Five charged spinless bosons on a sphere

Five charged spinless bosons move on a continuous sphere of radius R = 0.3 bohr. In units of R and ħ²/mR², and with angular momenta l, H = Σ½lᵢ² + ΣV over ten pairs, with V = 0.3/r along the chord r. E is the lowest level of symmetry Sᵉ.

Bounds are rounded outwards (lower ones down, upper ones up); a tiny safety margin can shift even round values. Gaps come from the printed numbers.

Shells l = 0, 1, 2, 3, … have energies 0, 1, 3, 6, … This symmetry first occurs in the configuration s⁵, and has 1, 1, 1, 1, 1, 1, 2, … multiplets at kinetic energies 0, 2, 4, 5, 6, 7, 8, … So r ≤ 2 gives E ≥ 0 + 10 × 0.15 = 1.5.

In Legendre polynomials 1/r = ΣPₖ and r = 4/3 − (4/5)P₁ − (4/21)P₂ − … By exchange symmetry and angular momentum J, that state and the first of some other symmetries have these numbers of pairs.
pair | J | ⟨1/r⟩ = ⟨P₀⟩ + ⟨P₁⟩ + … | ⟨r⟩ | Sᵉ | P° | Dᵉ | F°
s², symmetric | 0 | 1 | 4/3 | 10 | 6 | 3 | 1
sp, symmetric | 1 | 1 + 1/3 = 4/3 | 16/15 | 0 | 4 | 6 | 6
p², symmetric | 2 | 1 + 0 + 1/25 = 26/25 | 232/175 | 0 | 0 | 1 | 3
For Sᵉ, first order is 0 + 0.3 × (10.0000), so E ≤ 3.001. Bazley's V ≥ Π(ΠV⁻¹Π)⁻¹Π, with Π projecting on this configuration, puts 1/⟨r⟩ for ⟨1/r⟩, giving 0 + 0.3 × (7.5000) ≈ 2.250, but the untouched levels start at 2, so only that much is proved.

Projecting V + c on all products under a kinetic cut leaves the others above cut − 10c. For example 1/(V + 2.1) ≈ 0.421 − 0.0414P₁ − 0.0334P₂ − 0.0278P₃ − … Against Rayleigh–Ritz there, relative to the Coulomb shift 2.86:
cut | multiplets | c | lower | upper | gap | time
4 | 2 | 0.1 | 2.570 | 2.894 | 11% | 7 ms
8 | 6 | 0.5 | 2.698 | 2.867 | 5.9% | 30 ms
12 | 13 | 0.9 | 2.722 | 2.866 | 5.0% | 90 ms
18 | 34 | 1.5 | 2.761 | 2.859 | 3.4% | 0.35 s
24 | 71 | 2.1 | 2.781 | 2.855 | 2.6% | 2.0 s
At the last cut c = 0 would give 2.725. Altogether 2.781 ≤ E ≤ 2.855. In the trial state's main configurations, the projected (and trial) state has weight 0.964 (0.958) in s⁵, 0.033 (0.037) in s³p² and 0.002 (0.003) in s³d², and its pairs average P₁ ≈ −0.060 (−0.064), P₂ ≈ −0.012 (−0.015) and P₃ ≈ −0.004 (−0.005).

The same method encloses those other symmetries' lowest levels.
symmetry | first in | first order | lowest level | against E
P° | s⁴p | 1 + 0.3 × (6.0000 + 5.3333) ≈ 4.400 | [4.07, 4.20] | 1.215 to 1.419 above
Dᵉ | s³p² | 2 + 0.3 × (3.0000 + 8.0000 + 1.0400) ≈ 5.612 | [5.18, 5.32] | 2.325 to 2.539 above
F° | s²p³ | 3 + 0.3 × (1.0000 + 8.0000 + 3.1200) ≈ 6.636 | [6.17, 6.31] | 3.315 to 3.529 above